A donor in an anisotropic sheet and a parabolic channel

The masses along x and y are 1 and 0.2. In effective atomic units H = ½p_x² + 2.5p_y² + (5/32)y² − 1/r. Enclose E, the lowest level with even parity under x → −x and even parity under y → −y, in the 2D continuum.

Bounds are rounded outwards (lower ones down, upper ones up). Gaps and percentages come from the printed numbers.

Without the attraction the spectrum starts at E₀ = 0.625, the zero-point energy of the well.

Lowering every inverse mass to 1 and dropping the harmonic term leaves a Coulomb level with n = 1/2, so E ≥ −1/(2·1·0.5²) ≥ −2.000. From above, the trial function e^(−λr) with n, abs(m) = 1/2, 0 has ⟨H⟩ = 1.5λ² − 2λ + (15/128)/λ², and λ = 0.81 gives E ≤ −0.457.

To prove E ≥ ε, show that H − ε has no negative eigenvalue. For a share t of the kinetic energy, write H − ε = [t(p² + λ²)/2 − 1/r] + W. The bracket is diagonal in the Sturmians, which are Coulomb functions with the common exponent λ and ⟨1/r⟩ = 1. Its entries are tλn − 1, with n = radial nodes + |m| + ½, so only the first few are negative. W is a sum of squares ‖Xψ‖². Projecting each Xψ on a few Sturmians can only lower it, and leaves a finite matrix (Bazley–Fox).

Take t = 1, λ = 1.6 and ε = −0.781, so that W = 2|p_y − 0.25iy|² + 0.03125y² + 0.001 in this sector, where |X|² means X†X. Drop the last term, which is positive. Let c₁ to c₈ be ψ's coefficients on (n, abs(m)) = (1/2, 0), (3/2, 0), (5/2, 0), (5/2, 2), (7/2, 0), (7/2, 2), (9/2, 0), (9/2, 2). The bracket is nonnegative on all others, and on these it gives
  −0.2c₁² + 1.4c₂² + 3c₃² + 3c₄² + 4.6c₅² + 4.6c₆² + 6.2c₇² + 6.2c₈².
Projected on n ≤ 5/2, the term in |p_y − 0.25iy|² adds
  0.5219(c₁ + 1.000c₂ − 1.062c₃ + 2.106c₄ − 1.088c₅ + 1.211c₆ + 0.1497c₇ − 0.1674c₈)²
  + 0.3580(c₂ + 1.287c₃ − 0.8627c₄ − 2.596c₅ + 2.953c₆ + 0.3085c₇ − 0.3449c₈)².
The term in y² adds
  0.002861(c₁ − 3c₂ + 3c₃ − (5√3/3)c₄ − c₅ + (√15/3)c₆)²
  + 0.01144(c₂ − 3c₃ + (5√3/6)c₄ + 3c₅ − (2√15/3)c₆ − c₇ + (√5/2)c₈)².
The sum has the diagonal 0.325, 2.32, 4.31, 5.63, 7.74, 8.57, 6.26, 6.27. Eliminating c₈ down to c₁ gives the pivots 6.27, 6.26, 8.50, 6.27, 5.61, 3.71, 1.80, 0.016. With no negative pivots, E ≥ −0.781.

Now every square is projected on n ≤ N + 1 and abs(m) ≤ max abs(m) + 1. The upper bound is Rayleigh–Ritz's on n ≤ N, with its own λ, and both are checked in interval arithmetic.
N | max abs(m) | functions | λ | t | lower | upper | gap/binding | seconds, given λ
1/2 | 0 | 1 | 1.7 | 0.92 | −0.85 | −0.45 | 0.32 | 0.02
3/2 | 1 | 2 | 1.6 | 0.97 | −0.76 | −0.47 | 0.23 | 0.02
5/2 | 2 | 4 | 1.6 | 0.94 | −0.706 | −0.604 | 0.081 | 0.03
9/2 | 4 | 9 | 1.6 | 0.91 | −0.667 | −0.6233 | 0.035 | 0.03
13/2 | 6 | 16 | 1.6 | 0.9 | −0.652 | −0.6288 | 0.018 | 0.03
19/2 | 9 | 30 | 1.6 | 0.9 | −0.642 | −0.6300 | 0.0096 | 0.03
27/2 | 13 | 56 | 1.6 | 0.89 | −0.6368 | −0.63062 | 0.0049 | 0.03
39/2 | 17 | 108 | 1.6 | 0.89 | −0.6339 | −0.63079 | 0.0025 | 0.04
55/2 | 21 | 198 | 1.6 | 0.89 | −0.6325 | −0.63083 | 0.0013 | 0.07
79/2 | 27 | 378 | 1.6 | 0.89 | −0.63164 | −0.63084 | 6.4e-4 | 0.2
109/2 | 35 | 684 | 1.6 | 0.89 | −0.63127 | −0.63084 | 3.4e-4 | 0.7
The binding energy obeys 1.25584 ≤ E₀ − E ≤ 1.25627, and relative gaps use its lower end. The earlier lower bounds fall short of the best upper one by 109% (heaviest mass) and 12% (the worked projection).

At N = 55/2 and ε = −0.6325, W = 0.055p_x² + 2.055|p_y − 0.25iy|² + 0.0278125y² + 0.00705. Without the term in p_x², the bound is −0.682; without |p_y − 0.25iy|², the bound is −1.61; without y², the bound is −0.663.

Keeping only the lowest angular momenta, at N = 55/2 and the same λ, with t searched afresh:
max abs(m) | its weight in ψ at N = 109/2 (uncertified) | lower | upper
0 | 0.9515 | −0.678 | −0.47
2 | 0.0459 | −0.6365 | −0.612
4 | 0.0024 | −0.6329 | −0.6289
6 | 1.6e-4 | −0.6325 | −0.63062
8 | 1.2e-5 | −0.6325 | −0.63081

The best Ritz function's moments (uncertified), with the first trial's in brackets, are ⟨1/r⟩ ≈ 1.92 (1.62), ⟨x²⟩ ≈ 0.406 (1.14), ⟨y²⟩ ≈ 1.06 (1.14), ⟨p_x²⟩ ≈ 0.832 (0.328) and ⟨p_y²⟩ ≈ 0.285 (0.328).

Other levels, bounded the same way:
sector | level | lower | upper | level − E ≥ | ≤
odd in x, even in y | 1 | 0.3481 | 0.3482 | 0.9789 | 0.9795

Varying the coefficient of y²:
coefficient of y² | E₀ | binding at least | at most
0.025 | 0.25 | 1.0457 | 1.0466
0.1 | 0.5 | 1.1940 | 1.1949
5/32 | 0.625 | 1.2558 | 1.2563
0.4 | 1 | 1.4110 | 1.4120